A spin glass with local fields on the checkerboard lattice, repeating every 18 sites

The infinite checkerboard lattice consists of the integer points (x, y) with x + y odd, with metric R² = x² + y². Only symmetries that also keep the grid of points with x and y both even count. Spins σ = ±1 have H = −Σ J σσ′ − Σ η σ, with bonds on the pairs at R² = 2 and those at 4 with a grid point at their midpoint. The couplings have periods (6,0) and (0,6). A cell's sites are a (1,0), b (3,0), c (5,0), d (0,1), e (2,1), f (4,1), g (1,2), h (3,2), i (5,2), j (0,3), k (2,3), l (4,3), m (1,4), n (3,4), o (5,4), p (0,5), q (2,5), r (4,5). Two letters name a bond, which may cross into the next cell. Unless listed, J = 1 and η = 0.

Sample 1: J = −1 on ab, aq, hi, hk, km, lo, mq, or; η = −1 on k; η = 1 on f, j; η = −2 on d, i, m, p; η = 2 on o, r.
Sample 2: J = −1 on bf, bq, fl, gi, il; η = −1 on b, d, j; η = −2 on i; η = 2 on a, m, n.
Sample 3: J = −1 on aq, dp, ij, kn, ln, lr, mq; η = 1 on j; η = 2 on h, i, l.
Sample 4: J = −1 on cr, dj, eq, fh, gh, gi, no, nr; η = 1 on e, f, m; η = −2 on p; η = 2 on g, j, k.

Bound each sample's ground-state energy per cell, E₀, over all configurations of the infinite lattice.

Per cell, E = −S + 2W, where S is the sum of the strengths |J| and |η|, and W is that sum over the broken (positive) terms. A loop with a negative product of J, or a path [a…b] with a negative product of J and its two end fields, must break one of these terms. If such loops and paths are weighted so that those through each term add to at most its strength, their total weight is at most W. Those tried here repeat no letter, paths have at most 6 terms, and loops must close in the infinite lattice.

Sample 1 has S = 69. Its shortest candidates have 3 terms ([dj], [fi], [ij], [jm], [jp], [km], [mo], [op], [or], abe, aeq, ehk, fhi, ghk, hil, kmn, lno, mnq, nor), and the best weights give W ≥ 10. Breaking ae, fi, hi, hk, mn, no, j, k, o in every cell (a single letter is a field) would pay for these, but gives cpor no break. Allowing up to 4, 5 terms (69, 246 candidates) gives 13, 14.
The certificate puts weight 1 on aeq, ehk, fhi, mnq, nor, [dj], [mo], [op], gjmk, ijol, [dcf], [pcr], abegd, [knlr]. So E₀ ≥ −69 + 2·14 = −41.
Setting σ = −1 on the whole cell breaks ab, aq, hi, hk, km, lo, mq, or, f, j, o, r, so W = 14 and E₀ = −41. The shortest loops and paths proved 71% of W. A ground state can break terms with spare strength only at zero density, and here these are ac, ap, bc, bf, bq, br, di, dp, fl, fr, gh, gi, hl, jp, kq, mp, i, m.

Sample 2 has S = 65. Its shortest candidates have 3 terms ([ab], [ad], [jm], abq, bcf, beq, bfr, dgi, fhl, gij, hil), and the best weights give W ≥ 7. Breaking ab, ad, bf, bq, gi, hl, jm in every cell would pay for these, but gives ijol no break. Allowing up to 4, 5 terms (40, 158 candidates) gives 8, 10.
The certificate puts weight 1 on beq, bcf, dgi, fhl, [ad], [ab], [jm], ijol, [ifrn], [ihkm]. So E₀ ≥ −65 + 2·10 = −45.
Setting σ = +1 on the whole cell breaks bf, bq, fl, gi, il, b, d, i, j, so W = 10 and E₀ = −45. The shortest loops and paths proved 70% of W.

Sample 3 has S = 61. Its shortest candidates have 3 terms ([ij], abq, adp, aeq, cdp, dij, gij, kmn, kmq, knq, lno, lor, mnq), and the best weights give W ≥ 6. Breaking aq, dp, ij, km, lo, nq in every cell would pay for these, but gives aeqmp no break. Allowing up to 4, 5 terms (24, 61 candidates) gives 6, 7.
The certificate puts weight 1 on aeq, cdp, dij, knq, lor, abqmp, hkmnl. So E₀ ≥ −61 + 2·7 = −47.
Setting σ = +1 on the whole cell breaks aq, dp, ij, kn, ln, lr, mq, so W = 7 and E₀ = −47. The shortest loops and paths proved 86% of W.

Sample 4 has S = 65. Its shortest candidates have 3 terms ([jp], [mp], aeq, bcr, beq, cfr, dgi, dgj, dij, egh, fhi, fhl, ghk, gij, lno, lnr), and the best weights give W ≥ 9. Breaking cr, dg, eq, fh, gh, ij, jp, ln, mp in every cell would pay for these, but gives bqnr no break. Allowing up to 4 terms (47 candidates) gives 10.
The certificate puts weight 1 on aeq, cfr, dgj, egh, fhl, lno, [jp], [mp], bqnr, [fig]. So E₀ ≥ −65 + 2·10 = −45.
Setting σ = +1 on the whole cell breaks cr, dj, eq, fh, gh, gi, no, nr, p, so W = 10 and E₀ = −45. The shortest loops and paths proved 90% of W.

All this took 0.3 s, with the cell's loops and paths already listed.